Two-sided Dirac bounds for a muon bound to a hollow Sn nucleus

In the continuum in three dimensions (ħ = c = 1, unit mass), the radial Dirac equations are G′ + κG/r = (1 + E − V)F and F′ − κF/r = (1 − E + V)G, with V = −0.365/2.5 for r < 2.5 and −0.365/r beyond. This models a fixed nucleus with Z = 50, with rounded parameters and no other forces, and mc² is taken as 105.7 MeV. Bound the lowest level above −1 for κ = −3 (3d5/2), κ = 2 (3d3/2) and κ = −4 (4f7/2). Errors are relative to the binding energy 1 − E.

Bounds are rounded outwards (lower ones down, upper ones up). Errors come from the printed numbers; those marked "under" are worst cases, rounded up.

Eliminating F shows that Q = ∫[(G′ + κG/r)²/(1 + E − V) + (1 − E + V)G²] dr vanishes on an eigenfunction. Its denominator is positive for E > −1, as V ≤ 0. Completing the square with any guess y(r) for −F/G gives Q ≥ ∫(1 + y²)(L − E)G² dr, where L = V + (1 − y² + y′ − 2κy/r)/(1 + y²). So E ≥ inf L. Since Q falls as E rises, any G with Q < 0 at a trial energy under 1 puts a level below it (Talman's minimax). Averages are taken in G². From a simple start, and with coefficients from convex optimization, each step adds the term that does best and can be rounded and proved in interval arithmetic, with near ties going to the shorter formula. A few of the others, picked by rank, are compared with it, using unrounded and uncertified optima. The tables give L at a few radii, the lower bound's error, and the time to round and prove it. Errors are measured from the middle of a validated node count's interval.

Take κ = −3 (3d5/2). As V ≥ −0.365/r, E ≥ √(1 − (0.365/3)²) ≥ 0.99257101 (0.0015%).
1. With y = 0.0610602, y′ + 6y/r = 0.3663612/r and L ≥ 0.992571, tightest at r = ∞.
A node count gives 0.9925711185 < E < 0.9925711186.
step | L(9) | L(18) | L(27) | L(40) | L(60) | error | time
1 | 0.99257104 | 0.99257102 | 0.99257101 | 0.99257101 | 0.99257101 | 0.0016% | 20 ms
G = r³ e^(−0.12r) has ⟨V⟩ ≈ −0.014599913 and ⟨0.12²/(1.9925745 − V)⟩ ≈ 0.007174340, whose sum is below −0.0074255, so E ≤ 0.9925745 (0.046%). G = r^2.99 e^(−0.122r) has ⟨V⟩ ≈ −0.01489287484 and ⟨(0.01/r + 0.122)²/(1.99257116 − V)⟩ ≈ 0.00746403151, whose sum is below −0.00742884, so E ≤ 0.99257116 (0.00056%). The Schrödinger equation gives about 0.9925987, rest mass included, which these bounds exclude even without the node count.

Take κ = 2 (3d3/2).
1. With y = −2.325/r + 0.057, y′ − 4y/r = 11.625/r² − 0.228/r and L ≥ 0.99227, tightest at r ≈ 25.
2. Adding r/(25 + r²) removes 97% of the error. That gain would be 99% as large with r/(1 + r). With y = −2.284/r + 0.0609 − 0.1933r/(25 + r²), y′ − 4y/r = 11.42/r² − 0.2436/r + 0.9665(15 + r²)/(25 + r²)² and L ≥ 0.9925089, tightest at r ≈ 30.
3. Adding 1/(1 + r) removes 41% of the error. That gain would be 71% as large with e^(−0.1r). With y = −2/r + 0.06123 − 0.083r/(25 + r²) − 0.4145/(1 + r), y′ − 4y/r = 10/r² − 0.24492/r + 0.415(15 + r²)/(25 + r²)² + 0.4145(4 + 5r)/(r(1 + r)²) and L ≥ 0.9925115, tightest at r ≈ 16 and 36.
A node count gives 0.9925152911 < E < 0.9925152913.
step | L(9) | L(17) | L(27) | L(39) | L(60) | error | time
1 | 0.99511 | 0.99253 | 0.99228 | 0.99242 | 0.99268 | 3.3% | 0.1 s
2 | 0.9925677 | 0.9925126 | 0.9925092 | 0.9925113 | 0.9925243 | 0.085% | 0.3 s
3 | 0.9925753 | 0.9925118 | 0.9925119 | 0.9925116 | 0.9925132 | 0.051% | 0.5 s
G = r³ e^(−0.12r) has ⟨V⟩ ≈ −0.014599913 and ⟨(5/r − 0.12)²/(1.9925234 − V)⟩ ≈ 0.007123218, whose sum is below −0.0074766, so E ≤ 0.9925234 (0.11%). G = r^2.95 e^(−0.122r) has ⟨V⟩ ≈ −0.01509478907 and ⟨(4.95/r − 0.122)²/(1.99251533 − V)⟩ ≈ 0.00761011629, whose sum is below −0.00748467, so E ≤ 0.99251533 (0.00052%).

Take κ = −4 (4f7/2). As V ≥ −0.365/r, E ≥ √(1 − (0.365/4)²) ≥ 0.995828016024 (under 2×10⁻⁶%).
1. With y = 0.0457204 − 0.000000029r/(2 + r), y′ + 8y/r = 0.3657632/r − 0.000000058(9 + 4r)/(2 + r)² and L ≥ 0.995828015991, tightest at r ≈ 38.
A node count gives 0.9958280160 < E < 0.9958280161.
step | L(20) | L(33) | L(47) | L(66) | L(100) | error | time
1 | 0.995828016187 | 0.995828015997 | 0.995828016003 | 0.995828016042 | 0.995828016097 | under 3×10⁻⁶% | 0.1 s
G = r⁴ e^(−0.092r) has ⟨V⟩ ≈ −0.00839499997 and ⟨0.092²/(1.9958281 − V)⟩ ≈ 0.00422309331, whose sum is below −0.0041719, so E ≤ 0.9958281 (0.0020%). G = r^3.98 e^(−0.0912r) has ⟨V⟩ ≈ −0.008363819062 and ⟨(0.02/r + 0.0912)²/(1.99582802 − V)⟩ ≈ 0.004191835857, whose sum is below −0.00417198, so E ≤ 0.99582802 (0.000095%).

Without the node counts, the best bounds above put E(2) − E(−3) between −0.00631 and −0.00588 MeV, which fixes the sign of this spin–orbit splitting, and E(−4) − E(2) between 0.35015 and 0.35056 MeV.